The order of the low levels of BeH₂⁴⁺ (isosceles triangle with apex angle 30°, R = 1.25 bohr)

Two electrons move in the continuum around fixed nuclei: H(1) and H(2) are each a distance R from Be, at an angle of 30°, where R = 1.25. In atomic units Ĥ = h₁ + h₂ + 1/r₁₂, with h = −∇²/2 − 1/r_H(1) − 4/r_Be − 1/r_H(2). Energies omit the nuclear repulsion, 1/0.647 + 2·4/1.25 ≈ 7.95. The point group is C2v, with H(1) at (0, 0.32, −0.80), Be at (0, 0, 0.40) and H(2) at (0, −0.32, −0.80). Levels are numbered 1¹A₁, 2¹A₁, … in each sector. How much of their order can be proved?

Bounds are rounded outwards (lower ones down, upper ones up). Gaps come from the printed numbers.

The states of h below −1.41 are counted by the eigenvalues above 1 of its Birman–Schwinger kernel. Expanding that in 1518 Sturmians, with a bound on the rest, shows that eigenvalue number 15 is at most 0.948, so there are only 14: 7×a₁ + 3×b₂ + 3×b₁ + a₂. Gaussian orbitals |i⟩ approximate those, and 3×a₁ + 2×b₂ + 2×b₁ more allow for correlation. Bounds on their residuals prove h ≥ Σ eᵢ|i⟩⟨i| − 1.41(1 − P), where P projects on all 21. These are the main ones used below, with their radius about the centre of charge, their mean inverse distance from each kind of centre (which shows where they sit) and their e:

orbital | √⟨r²⟩ | ⟨1/r_H(1)⟩ | ⟨1/r_Be⟩ | e
1a₁ | 0.577 | 0.82 | 3.98 | −9.618
2a₁ | 1.02 | 1.62 | 1.06 | −4.655
1b₂ | 1.21 | 0.83 | 1.06 | −3.457
1b₁ | 1.22 | 0.75 | 1.08 | −3.379
3a₁ | 1.6 | 0.53 | 1.08 | −3.006

Without repulsion a configuration has its bare energy, the sum of its e. A state with an electron outside P is only known to lie above −9.618 − 1.41 = −11.028, a ceiling on every bound from these orbitals. Bazley's projection restores part of the repulsion: by Cauchy–Schwarz, 1/r₁₂ is at least the operator that is (Q r₁₂ Q)⁻¹ on a set Q of configurations and 0 elsewhere, so that replacement lowers every level. Here Q holds all 441 products, and the true Ĥ in the same space gives upper bounds (12 s). Each gap is relative to the level's distance below the one-electron ion at −9.616.

level | leading configuration (uncertified) | its bare energy | lower | upper | gap
1¹A₁ | (1a₁)² 98% | −9.618 − 9.618 = −19.236 | −17.120 | −16.891 | 3.1%
1³A₁ | 1a₁ 2a₁ 99% | −9.618 − 4.655 = −14.273 | −13.423 | −13.405 | 0.48%
2¹A₁ | 1a₁ 2a₁ 96% | −9.618 − 4.655 = −14.273 | −13.308 | −13.250 | 1.6%
1³B₂ | 1a₁ 1b₂ 97% | −9.618 − 3.457 = −13.075 | −12.195 | −12.167 | 1.1%
1¹B₂ | 1a₁ 1b₂ 94% | −9.618 − 3.457 = −13.075 | −12.126 | −12.072 | 2.2%
1³B₁ | 1a₁ 1b₁ 97% | −9.618 − 3.379 = −12.997 | −12.109 | −12.082 | 1.1%
1¹B₁ | 1a₁ 1b₁ 93% | −9.618 − 3.379 = −12.997 | −12.036 | −11.983 | 2.2%
2³A₁ | 1a₁ 3a₁ 96% | −9.618 − 3.006 = −12.624 | −11.832 | −11.810 | 1.0%
3¹A₁ | 1a₁ 3a₁ 91% | −9.618 − 3.006 = −12.624 | −11.743 | −11.684 | 2.9%

The same calculation puts every other level at −11.280 or above, so exactly 5·1 + 4·3 = 17 states lie lower, counting each level's spin and spatial degeneracy. The proved order is 1¹A₁ < 1³A₁ < 2¹A₁ < 1³B₂ < {1¹B₂, 1³B₁} < 1¹B₁ < 2³A₁ < 3¹A₁, with overlapping enclosures in braces.

Separate Temple–Lehmann bounds with correlated Gaussians narrow 1¹A₁ to [−16.9063053, −16.9062811], 1³A₁ to [−13.4081716, −13.4081168] and 1³B₂ to [−12.173598, −12.173383].

Where one configuration makes up at least half of both a triplet and a singlet of the same symmetry, the best of these enclosures test Hund's rule. The means are those of the pure configuration in each spin:

configuration | levels | ⟨r₁₂⟩ | ⟨1/r₁₂⟩ | singlet − triplet | lower level
1a₁ 2a₁ | 1³A₁, 2¹A₁ | 1.29, 1.22 | 0.893, 1.07 | [0.1001168, 0.1581716] | triplet
1a₁ 1b₂ | 1³B₂, 1¹B₂ | 1.25, 1.17 | 0.956, 1.11 | [0.047383, 0.101598] | triplet
1a₁ 1b₁ | 1³B₁, 1¹B₁ | 1.24, 1.16 | 0.966, 1.13 | [0.046, 0.126] | triplet
1a₁ 3a₁ | 2³A₁, 3¹A₁ | 1.39, 1.35 | 0.856, 1.04 | [0.067, 0.148] | triplet